Freezing one spin at a time: a lower bound for the dianion of tetramethyleneethane in the Hubbard model

The neutral parent is C₆H₈, with the SMILES [CH2]C(=C)C([CH2])=C. Its six carbons, numbered in that order, have one π orbital each, and the five bonds are 1–2–3, 4–5, 2–4 and 4–6. The Hamiltonian is H = −t Σ hᵢⱼ + U Σ nᵢ↑nᵢ↓, where hᵢⱼ = Σσ (c†ᵢσ cⱼσ + h.c.) hops along a bond. Here t = 1 and U = 6, so energies are in units of t.

We bound E₀, the lowest energy of this finite lattice model with eight π electrons, from below using only 6×6 matrices.

Bounds are rounded outwards (lower ones down, upper ones up, after a tiny safety margin that can shift even round values), unless marked “about”. Gaps and percentages come from the printed numbers.

The Hückel levels are ±2, ±1 and 0 (twice), so eight free electrons close a shell below a gap of 1.000. Minimizing the one-body part and the interaction separately gives about 6.00. From above, the best determinant found, which breaks spin symmetry with |n↑ − n↓| up to 0.71, gives 8.787 and a numerical eigenvector of spin 0 over 225 determinants gives E₀ ≤ 8.013, a correlation energy of 0.774.

Every multiplet has a state with four electrons of each spin. Write H = H↑ + H↓, where H↑ has the up spins' one-body terms and half of the interaction. The down electrons don't move in H↑ (a Falicov–Kimball model), so its minimum is found by freezing them on four atoms, raising those by 3, and filling the lowest four levels. H↓ has the same minimum. There are 15 patterns, in 5 symmetry classes, and all were bounded in interval arithmetic in <0.01 s. A bond is cut if just one of its ends holds a frozen electron.

frozen on | equivalent patterns | bonds cut | moving electrons there | energy ≥
{1, 2, 4, 5} | 4 | 2 | 2.06 | 3.5269
{1, 2, 3, 4} | 2 | 2 | 2.12 | 3.8004
{1, 2, 3, 5} | 4 | 2 | 2.13 | 4.1293
{1, 3, 4, 5} | 4 | 4 | 2.19 | 4.1720
{1, 3, 5, 6} | 1 | 4 | 2.30 | 4.8184

With {1, 2, 4, 5} frozen, the filled levels are −0.461, −0.253, 1.761 and 2.480, and the next is 3.700. No pattern cuts fewer than its two bonds. Before rounding, the filled levels add up to the table's first energy, so E₀ ≥ 2×3.5269 = 7.0538. That closes 52% of the distance from 6.00 to the upper bound and leaves 124% of the correlation energy.

Nothing yet makes the frozen and the moving electrons share one density, as the two spins do at Sᶻ = 0 in any multiplet. Adding Σ wᵢ(nᵢ↑ − nᵢ↓) to H↑ and subtracting it from H↓ leaves H unchanged, and keeps the halves mirror images. A moving electron now pays wᵢ and a frozen one −wᵢ. The table gives mean densities per spin and atom for the pattern above, each rounded on its own, and tuned values of w, with w₁ = 0.

equivalent atoms | frozen | moving | trial state | w
1, 3, 5, 6 | 1/2 | 0.76 | 0.67 | 0
2, 4 | 1 | 0.47 | 0.66 | −0.43

lowest patterns now | bonds cut | filled levels' sum ≥ | Σw over the pattern | energy ≥
{1, 2, 4, 5} | 2 | 3.0889 | −0.86 | 3.9489
{1, 2, 3, 5} | 2 | 3.5254 | −0.43 | 3.9554
{1, 3, 4, 5} | 4 | 3.5973 | −0.43 | 4.0273
{1, 3, 5, 6} | 4 | 4.0775 | 0 | 4.0775
{1, 2, 3, 4} | 2 | 3.4709 | −0.86 | 4.3309

So E₀ ≥ 2×3.9489 = 7.8978, and the gap shrinks by 88%, to 15% of the correlation energy. For other U and electron numbers N the same steps give:

U | N | a lowest pattern at w = 0 | bonds cut | E₀ ≥ | with tuned w | E₀ ≤ (determinant)
−4 | 8 | {1, 3, 5, 6} | 4 | −19.124 | −18.855 | −18.034
0.5 | 8 | {1, 2, 4, 5} | 2 | −4.779 | −4.657 | −4.629
2 | 8 | {1, 2, 4, 5} | 2 | −1.363 | −0.904 | −0.551
4 | 8 | {1, 2, 4, 5} | 2 | 2.908 | 3.655 | 4.340
8 | 8 | {1, 2, 4, 5} | 2 | 11.144 | 12.043 | 12.978
16 | 8 | {1, 2, 4, 5} | 2 | 27.310 | 28.275 | 29.001
6 | 6 | {1, 3, 4} | 5 | −2.606 | −2.606 | −1.610
6 | 10 | {1, 2, 3, 4, 5} | 1 | 20.193 | 20.578 | 20.904